Proving Temple's hypothesis for ¹Σ⁺, ³Σ⁺ and ³Π in LiHe₂H⁶⁺ (line with spacings R, 2R/3 and R, R = 1.25 bohr)

Two electrons move in the continuum around fixed nuclei: He(1), Li, H and He(2) lie on a line in that order, with spacings R, 2R/3 and R, where R = 1.25. In atomic units Ĥ = h₁ + h₂ + 1/r₁₂, with h = −∇²/2 − 2/r_He(1) − 3/r_Li − 1/r_H − 2/r_He(2). Energies omit the nuclear repulsion, 3/0.8333 + 2/1.25 + 6/1.25 + 2/2.0833 + 6/2.0833 + 4/3.3333 ≈ 15.040. The point group is C∞v, of whose rotations about the z axis only multiples of 45° are used to sort the states. In each of the sectors ¹Σ⁺ (totally symmetric), ³Σ⁺ and ³Π (transforming like x), the levels are E₀ ≤ E₁ ≤ …, with each multiplet counted once. How much repulsion must a bound on E₁ keep for Temple's inequality to bound E₀?

Bounds are rounded outwards (lower ones and ρ down, upper ones up). Gaps and widths come from the printed numbers, and the gaps are rounded up.

For a normalized ψ of K symmetrized correlated Gaussians, λ = ⟨Ĥ⟩ is an upper bound and r = (Ĥ − λ)ψ is the residual. If λ < ρ ≤ E₁, then (Ĥ − E₀)(Ĥ − ρ) ≥ 0, which gives Temple's E₀ ≥ λ − ‖r‖²/(ρ − λ). Even with half its kinetic energy, h is certified to stay above −14.5. So with T the electrons' kinetic energy and any s > 0, Ĥ + c ≥ (T + s)/2 for c = 29 + s/2. Dividing the product by Ĥ + c discounts the residual's short wavelengths, and gives the weighted bound E₀ ≥ λ − μ(ρ + c)/(ρ − λ) for a certified μ ≥ 2⟨r|(T + s)⁻¹|r⟩. Both norms are rounded up far enough to cover the rounding of λ.

The states of h below −1.51 are counted by the eigenvalues above 1 of its Birman–Schwinger kernel. Expanding that in 2024 Sturmians, with a bound on the rest, shows that eigenvalue number 29 is at most 0.985, so there are only 28: 10×σ + 5×π + 3×δ + φ. Gaussian orbitals |i⟩ approximate those, and 2×π + 3×σ more, marked °, allow for correlation. Bounds on their residuals prove h ≥ Σ eᵢ|i⟩⟨i| − 1.51(1 − P), where P projects on all 35. These are the main ones used below, with their radius about the centre of charge, their mean inverse distance from each kind of centre (which shows where they sit) and their e:

orbital | √⟨r²⟩ | ⟨1/r_He(1)⟩ | ⟨1/r_Li⟩ | ⟨1/r_H⟩ | ⟨1/r_He(2)⟩ | e
1σ | 0.647 | 0.81 | 3.00 | 1.24 | 0.49 | −8.289
2σ | 1.44 | 1.46 | 0.91 | 1.00 | 0.68 | −5.471
3σ | 1.66 | 0.98 | 0.83 | 0.86 | 1.32 | −5.004
1π | 1.32 | 0.65 | 1.00 | 0.83 | 0.47 | −3.987
4σ | 1.6 | 0.57 | 1.00 | 1.17 | 1.26 | −3.840
2π | 1.9 | 0.58 | 0.62 | 0.67 | 0.59 | −2.954
6σ | 2.6 | 0.73 | 0.56 | 0.43 | 0.35 | −2.442
3π | 2.4 | 0.51 | 0.60 | 0.54 | 0.45 | −2.360
7σ | 2.6 | 0.43 | 0.50 | 0.52 | 0.61 | −2.330
4π | 2.6 | 0.45 | 0.47 | 0.46 | 0.45 | −2.046
5π | 3.3 | 0.37 | 0.41 | 0.43 | 0.38 | −1.741
7π° | 2.2 | 0.74 | 0.95 | 0.71 | 0.43 | −0.811

Without repulsion a configuration has its bare energy, the sum of its e. A state with an electron outside P is only known to lie above −8.289 − 1.51 = −9.799, a ceiling on every bound from these orbitals. Bazley's projection restores part of the repulsion: by Cauchy–Schwarz, 1/r₁₂ is at least the operator that is (Q r₁₂ Q)⁻¹ on a set Q of configurations and 0 elsewhere, so that replacement lowers every level. A bound is set either by an eigenvalue of the matrix inside Q or by something left outside. Q starts from the lowest two configurations. Each later step adds the lowest one outside if that holds the bound down, and otherwise the one that gains most at that step. The first few give a certificate: with their bare energies D on a diagonal and a rounded matrix M ≥ Q r₁₂ Q, completing squares in D + M⁻¹ − x leaves as many negative ones as there are eigenvalues below x. That is done with the exact M⁻¹ and shown rounded, without terms under 0.0005, and rounding M and x can leave it a little below the table's row for the same configurations. The conclusions use each table's last row, and not these short certificates. Each table also shows how far below λ the two bounds on E₀ fall with that ρ, rounded up.

¹Σ⁺ has 13·14/2 (σ⊗σ) + 7·8/2 (π⊗π) + 3·4/2 (δ⊗δ) + 1·2/2 (φ⊗φ) = 126 configurations. With K = 256 (27 s), λ = −14.8362892, ‖r‖² = 0.434, s = 5, c = 31.5 and μ = 8.43×10⁻⁶.

added to Q | its bare energy | ρ set by | ρ | ρ − λ | Temple gap | weighted gap
nothing |  | 1σ 2σ | −13.760 | 1.0762892 | 0.404 | 0.0001390
(1σ)² | −8.289 − 8.289 = −16.578 | 1σ 2σ | −13.760 | 1.0762892 | 0.404 | 0.0001390
1σ 2σ | −8.289 − 5.471 = −13.760 | 1σ 3σ | −13.293 | 1.5432892 | 0.282 | 0.0000995
1σ 3σ | −8.289 − 5.004 = −13.293 | Q's matrix | −13.000 | 1.8362892 | 0.237 | 0.0000850
1σ 4σ | −8.289 − 3.840 = −12.129 | Q's matrix | −12.973 | 1.8632892 | 0.233 | 0.0000839
1σ 6σ | −8.289 − 2.442 = −10.731 | Q's matrix | −12.966 | 1.8702892 | 0.233 | 0.0000836
2σ 3σ | −5.471 − 5.004 = −10.475 | Q's matrix | −12.959 | 1.8772892 | 0.232 | 0.0000833
all 126 |  | Q's matrix | −12.922 | 1.9142892 | 0.227 | 0.0000819

Dropping the repulsion already gives ρ > λ. For the first three, with x = −13.001:

rows of M | rows of M⁻¹, to four decimals | diagonal of D + M⁻¹ − x
0.728  −0.033  −0.194 | 1.4203  0.0566  0.1654 | −2.1567
−0.033  1.301  −0.162 | 0.0566  0.7800  0.0798 | 0.0210
−0.194  −0.162  1.721 | 0.1654  0.0798  0.6072 | 0.3152

The quadratic form is about −2.157(v₁ − 0.026v₂ − 0.077v₃)² + 0.328(v₃ + 0.257v₂)² + 0.0009v₂². Outside Q nothing is below 1σ 4σ at −12.129, so E₁ ≥ −13.001, against the table's −13.000.

³Σ⁺ has 13·12/2 (σ⊗σ) + 7·6/2 (π⊗π) + 3·2/2 (δ⊗δ) = 102 configurations. With K = 256 (25 s), λ = −12.99119, ‖r‖² = 0.692, s = 5, c = 31.5 and μ = 3.94×10⁻⁵.

added to Q | its bare energy | ρ set by | ρ | ρ − λ | Temple gap | weighted gap
nothing |  | 1σ 3σ | −13.293 | −0.30181 | no bound | no bound
1σ 2σ | −8.289 − 5.471 = −13.760 | Q's matrix | −13.077 | −0.08581 | no bound | no bound
1σ 3σ | −8.289 − 5.004 = −13.293 | Q's matrix | −12.709 | 0.28219 | 2.46 | 0.00263
2σ 4σ | −5.471 − 3.840 = −9.311 | Q's matrix | −12.701 | 0.29019 | 2.39 | 0.00256
1σ 6σ | −8.289 − 2.442 = −10.731 | Q's matrix | −12.694 | 0.29719 | 2.33 | 0.00250
1σ 4σ | −8.289 − 3.840 = −12.129 | Q's matrix | −12.688 | 0.30319 | 2.29 | 0.00245
1σ 7σ | −8.289 − 2.330 = −10.619 | Q's matrix | −12.685 | 0.30619 | 2.27 | 0.00243
all 102 |  | Q's matrix | −12.667 | 0.32419 | 2.14 | 0.00229

In this order it takes two configurations to lift ρ above λ. For the first three, with x = −12.702:

rows of M | rows of M⁻¹, to four decimals | diagonal of D + M⁻¹ − x
1.464  −0.148  −0.113 | 0.6928  0.0635  0.0426 | −0.3652
−0.148  1.755  −0.208 | 0.0635  0.5822  0.0597 | −0.0088
−0.113  −0.208  2.147 | 0.0426  0.0597  0.4738 | 3.8648

The quadratic form is about 3.865(v₃ + 0.011v₁ + 0.015v₂)² − 0.366(v₁ − 0.172v₂)² + 0.0011v₂². Outside Q nothing is below 1σ 4σ at −12.129, so E₁ ≥ −12.702, against the table's −12.701.

³Π has 13·7 (σ⊗π) + 7·3 (π⊗δ) + 3·1 (δ⊗φ) = 115 configurations. With K = 256 (49 s), λ = −11.44649, ‖r‖² = 0.614, s = 10, c = 34 and μ = 4.06×10⁻⁵. This ψ also reaches ³Φ, which Bazley's bound puts above −9.799.

added to Q | its bare energy | ρ set by | ρ | ρ − λ | Temple gap | weighted gap
nothing |  | 1σ 2π | −11.243 | 0.20349 | 3.02 | 0.00455
1σ 1π | −8.289 − 3.987 = −12.276 | 1σ 2π | −11.243 | 0.20349 | 3.02 | 0.00455
1σ 2π | −8.289 − 2.954 = −11.243 | Q's matrix | −10.716 | 0.73049 | 0.841 | 0.00130
1σ 5π | −8.289 − 1.741 = −10.030 | Q's matrix | −10.702 | 0.74449 | 0.825 | 0.00128
1σ 7π° | −8.289 − 0.811 = −9.100 | Q's matrix | −10.692 | 0.75449 | 0.814 | 0.00126
2σ 3π | −5.471 − 2.360 = −7.831 | Q's matrix | −10.689 | 0.75749 | 0.811 | 0.00125
1σ 4π | −8.289 − 2.046 = −10.335 | Q's matrix | −10.687 | 0.75949 | 0.809 | 0.00125
all 115 |  | Q's matrix | −10.678 | 0.76849 | 0.799 | 0.00124

Dropping the repulsion already gives ρ > λ. For the first three, with x = −10.703:

rows of M | rows of M⁻¹, to four decimals | diagonal of D + M⁻¹ − x
1.374  −0.084  −0.034 | 0.7303  0.0355  0.0132 | −0.8427
−0.084  1.907  −0.478 | 0.0355  0.5467  0.0828 | 0.0067
−0.034  −0.478  3.172 | 0.0132  0.0828  0.3279 | 1.0009

The quadratic form is about 1.001(v₃ + 0.013v₁ + 0.083v₂)² − 0.843(v₁ − 0.041v₂)² + 0.0012v₂². Outside Q nothing is below 1σ 3π at −10.649, so E₁ ≥ −10.703, against the table's −10.702.

Below, E₀ is enclosed by λ and the smallest gap. Separate Ritz calculations bound E₁ from above. The width of E₀'s enclosure is given relative to the ionization energy (the ion's ground energy, from a separate trial function, less this level's upper bound: −8.277 + 14.836 = 6.559 for ¹Σ⁺, −8.277 + 12.991 = 4.714 for ³Σ⁺, −8.277 + 11.446 = 3.169 for ³Π).

sector | leading configurations of E₀ → E₁ (uncertified) | E₀ | width | E₁ | E₁ − E₀
¹Σ⁺ | (1σ)² (96%) → 1σ 2σ (85%) | [−14.8363711, −14.8362892] | 0.0012% | [−12.922, −12.876] | [1.914, 1.961]
³Σ⁺ | 1σ 2σ (94%) → 1σ 3σ (94%) | [−12.99348, −12.99119] | 0.049% | [−12.667, −12.633] | [0.324, 0.361]
³Π | 1σ 1π (97%) → 1σ 2π (97%) | [−11.44773, −11.44649] | 0.039% | [−10.678, −10.649] | [0.768, 0.799]

The second Ritz value of ψ's Gaussians, −12.872 in ¹Σ⁺, is above E₁ and would be a false ρ. The lowest triplet is ³Σ⁺, as the same methods give ³Π ≥ −11.44773, ³Δ ≥ −10.238 and at least −9.799 in every other sector.